A lower bound from overlapping impurity models for a C₁₄H₁₄ hydrocarbon with one hexagon in the Hubbard model

The molecule is C₁₄H₁₄, with the SMILES C=CC=Cc1cccc(C(=C)C=C)c1. Its 14 carbons, numbered in that order, have one π orbital each, and the 14 bonds are 1–2–…–11, 12–13, 5–14, 9–14 and 10–12. The Hamiltonian is H = −t Σ hᵢⱼ + U Σ nᵢ↑nᵢ↓, where hᵢⱼ = Σσ (c†ᵢσ cⱼσ + h.c.) hops along a bond. Here t = 1 and U = 2, so energies are in units of t.

We bound E₀, the lowest energy of this finite lattice model with 14 π electrons, by writing H as small impurity models plus free electrons.

Bounds are rounded outwards (lower ones down, upper ones up). Gaps and their percentages come from the printed numbers.

The Hückel levels are ±2.279, ±1.863, ±1.564, ±1.170, ±1, ±0.553 and ±0.466, so 14 free electrons close a shell below a gap of 0.932. The best determinant found, which breaks spin symmetry with |n↑ − n↓| up to 0.52, gives −10.841 and a matrix-product state of bond dimension 320 gives E₀ ≤ −11.918. The difference, 1.077, serves as the correlation energy.

Let P be the spin-summed density matrix of free electrons at a temperature τ. For τ = 0.5, the best of seven tried for single atoms, the chemical potential is 0.00 and the occupations, each rounded from its full value, are 1.98, 1.95, 1.92, 1.82, 1.76, 1.50, 1.43, 0.57, 0.50, 0.24, 0.18, 0.08, 0.05 and 0.02. In P, atom i is tied to just one other orbital, its bath fᵢ ∝ Σ Pᵢⱼcⱼ over j ≠ i. Since 2n↑n↓ = (n − 1)² + (n − 1), we take from H, for each atom, the two-orbital piece (nᵢ − 1)² − vΣσ(c†ᵢσfᵢσ + h.c.), with fᵢ normalized. What remains has no interaction, and the lowest energies of all the parts add up to a lower bound, although the fᵢ overlap. A piece's lowest energy is 0.5 − √(0.25 + 4v²). Below, fᵢ is row i of 100P, rounded and without its smallest entries; v is tuned; and the slack is the piece's mean in the trial state less its bound.

atom | fᵢ ∝ | v | energy ≥ | slack
1 | 65c₂ − 12c₄ | 0.31 | −0.2965 | 0.053
2 | 65c₁ + 53c₃ − 7c₅ | 0.66 | −0.9116 | 0.055
3 | 58c₄ + 53c₂ − 9c₁₄ − 8c₆ + 3c₈ | 0.42 | −0.4776 | 0.073
4 | 58c₃ + 48c₅ − 12c₁ − 6c₇ − 5c₉ | 0.44 | −0.5122 | 0.074
5 | 52c₁₄ + 51c₆ + 48c₄ − 15c₈ − 7c₂ − 4c₁₀ | 0.65 | −0.8929 | 0.060
6 | 58c₇ + 51c₅ − 15c₉ − 8c₃ + 4c₁₁ + 3c₁₂ | 0.4 | −0.4434 | 0.072
7 | 58c₆ + 58c₈ − 17c₁₄ − 6c₄ − 5c₁₀ | 0.63 | −0.8556 | 0.038
8 | 58c₇ + 52c₉ − 15c₅ − 9c₁₁ − 6c₁₂ + 3c₃ | 0.42 | −0.4776 | 0.068
9 | 53c₁₄ + 52c₈ + 42c₁₀ − 15c₆ − 8c₁₃ − 5c₄ | 0.69 | −0.9678 | 0.057
10 | 60c₁₁ + 47c₁₂ + 42c₉ − 5c₇ − 4c₅ | 0.58 | −0.7632 | 0.070
11 | 60c₁₀ − 12c₁₃ − 9c₈ − 9c₁₄ + 4c₆ | 0.28 | −0.2508 | 0.055
12 | 67c₁₃ + 47c₁₀ − 6c₈ − 6c₁₄ + 3c₆ | 0.63 | −0.8556 | 0.046
13 | 67c₁₂ − 12c₁₁ − 8c₉ | 0.38 | −0.4098 | 0.032
14 | 53c₉ + 52c₅ − 17c₇ − 9c₃ − 9c₁₁ − 6c₁₂ | 0.43 | −0.4948 | 0.067

The 14 pieces add up to at least −8.6094. H's one-body matrix less theirs has eigenvalues e = ±1.0040, ±0.6355, ±0.4081, ±0.1173, ±0.0112, ±0.0045 and ±0.0021, and the remainder is Σ e(n − 1) over those orbitals. With 14 electrons Σ e(n − 1) is at least −4.366, so E₀ ≥ −4.366 − 8.6094 = −12.9754. The 14 pieces' slacks add up to 0.820, which is 78% of the 1.0574 between this and the upper bound. The pieces take so much hopping that the gap at the Fermi level shrinks from 0.932 to almost nothing in the remainder.

With P unrounded, τ sets how far the baths reach. A piece can also be a bond with its baths (orthogonalized to it and each other), any one-body terms and tuned shares of U. Each bound is found and verified in about 0.2 s for atoms and 1.1 s for bonds, and gaps are shares of the correlation energy.

τ | neighbours' share of Σ Pᵢⱼ², i ≠ j | E₀ ≥ from 14 atoms | gap | E₀ ≥ from 14 bonds | gap
0.1 | 87% | −13.353 | 133% | −12.239 | 30%
0.2 | 89% | −13.187 | 118% | −12.242 | 30%
0.3 | 92% | −13.025 | 103% | −12.248 | 31%
0.5 | 96% | −12.951 | 96% | −12.221 | 28%
0.7 | 98% | −13.042 | 104% | −12.201 | 26%
1 | 99% | −13.225 | 121% | −12.228 | 29%
2 | 99.9% | −13.530 | 150% | −12.328 | 38%

Without baths, the bounds and gaps are −17.789 (545%) for atoms, −15.625 (344%) for bonds, −13.528 (149%) for triples and −12.531 (57%) for connected sets of four. At best, −12.201 ≤ E₀ ≤ −11.918. At other U, the best of those temperatures give:

U | best determinant | E₀ ≤ | τ | E₀ ≥ from atoms | gap | τ | E₀ ≥ from bonds | gap
0.5 | −16.038 | −16.109 | 0.2 | −16.230 | 170% | 0.1 | −16.131 | 31%
1 | −14.288 | −14.572 | 0.3 | −14.971 | 140% | 0.1 | −14.657 | 30%
4 | −6.505 | −8.154 | 1 | −9.965 | 110% | 1 | −8.629 | 29%
8 | −3.434 | −4.624 | 2 | −6.358 | 146% | 2 | −5.045 | 35%